Building a superpotential for the Hulthén potential in four dimensions, one function at a time

In the continuum in four dimensions, H = −½∇² + V(r) in atomic units, with V(r) = −0.2/(e^(0.2r) − 1). Bound the lowest level E with ℓ = 0 by factorizing H. Errors are relative to the binding energy.

Bounds are rounded outwards (lower ones down, upper ones up). Errors come from the printed numbers, unless stated otherwise; those marked "under" are worst cases, rounded up.

For ℓ = 0 and any φ(r), let A = d/dr − 3/(2r) + φ. On reduced radial functions H = ½A†A + L, where L = V + ½(φ′ + 3φ/r − φ²), so E ≥ inf L (Barta), as A†A ≥ 0. If the solution of Au = 0 has a finite norm and energy, it gives the upper bound ⟨L⟩. Maximizing inf L is a convex problem. Of 27 candidate terms, each step adds the one that does best and can be rounded and proved in interval arithmetic, with near ties going to the shorter formula. A few of the others, picked by rank, are compared with it, using unrounded and uncertified optima. The tables give each step's bounds, L at a few radii, and the time to round and prove the lower bound. Errors are measured from the middle of the node count's interval.

1. Alone, 1/(10 + r) leaves an error of 19%. Using e^(−0.1r) instead would make it 1.2 times as large, and using a constant instead would make it 3.7 times as large. With φ = 8/(10 + r), L = −0.2/(e^(0.2r) − 1) + 12/(r(10 + r)) − 36/(10 + r)² ≥ −0.157, tightest at r ≈ 2.1. Here u = r^(3/2) (10 + r)⁻⁸.
2. Adding r e^(−0.1r) removes 96% of the error. That gain would be about as large with r/(100 + r²), 91% with a constant and under 1% with 1/r. With φ = 20/(3(10 + r)) + 0.0612r e^(−0.1r), L = 0.1224e^(−0.1r) − 0.00306r e^(−0.1r) − 0.2/(e^(0.2r) − 1) − 0.00187272r²e^(−0.2r) + 10/(r(10 + r)) − 0.408r e^(−0.1r)/(10 + r) − 230/(9(10 + r)²) ≥ −0.13321, tightest at r ≈ 0 and 3.0. Here u = r^(3/2) (10 + r)^(−20/3) exp(6.12e^(−0.1r) + 0.612r e^(−0.1r)).
3. Adding a constant removes 93% of the error. That gain would be 90% as large with r e^(−0.04r²), 66% with r e^(−0.2r) and 18% with 1/r. With φ = 2.3/(10 + r) + 0.0166r e^(−0.1r) + 0.43787, L = 0.656805/r − 0.09586506845 + 0.0332e^(−0.1r) − 0.008098642r e^(−0.1r) − 0.2/(e^(0.2r) − 1) − 0.00013778r²e^(−0.2r) + 3.45/(r(10 + r)) − 1.007101/(10 + r) − 0.03818r e^(−0.1r)/(10 + r) − 3.795/(10 + r)² ≥ −0.132322, tightest at r ≈ 1.5 and 4.6.
4. Adding r/(100 + r²) removes 95% of the error. That gain would be 99.8% as large with r/√(100 + r²). With φ = 1.834/(10 + r) + 0.01683r e^(−0.1r) + 0.483366 − 0.3695r/(100 + r²), φ′ = −1.834/(10 + r)² + 0.001683(10 − r)e^(−0.1r) + 0.3695(10 + r)(r − 10)/(100 + r²)² and L ≥ −0.1322543, tightest at r ≈ 1.1, 3.1 and 6.6.

A validated node count gives −0.132251058 < E < −0.132251057.
step | lower | error | upper | error | L(0.5) | L(1.6) | L(2.8) | L(4.7) | L(9) | time
1 | −0.157 | 19% | −0.1283 | 3.0% | 0.058 | −0.151 | −0.151 | −0.121 | −0.069 | 10 ms
2 | −0.13321 | 0.73% | −0.132202 | 0.037% | −0.13263 | −0.13276 | −0.13320 | −0.13191 | −0.1170 | 40 ms
3 | −0.132322 | 0.054% | −0.13225089 | 0.00013% | −0.13115 | −0.132319 | −0.132277 | −0.132322 | −0.13117 | 70 ms
4 | −0.1322543 | 0.0025% | −0.1322510555 | under 2×10⁻⁶% | −0.1322072 | −0.1322522 | −0.1322539 | −0.1322509 | −0.1321899 | 0.1 s

Refitting without one term multiplies the final unrounded error by 29000 (1/(10 + r)), 140 (r e^(−0.1r)), 170 (a constant) and 23 (r/(100 + r²)). At step 4 the dual optimum (uncertified), the lowest-energy distribution that these terms can't rule out, puts probabilities 0.221, 0.653 and 0.126 at r ≈ 1.09, 3.09 and 6.62. Its ⟨r⟩ ≈ 3.09 and ⟨V⟩ ≈ −0.343 compare with the true 3.09 and −0.344.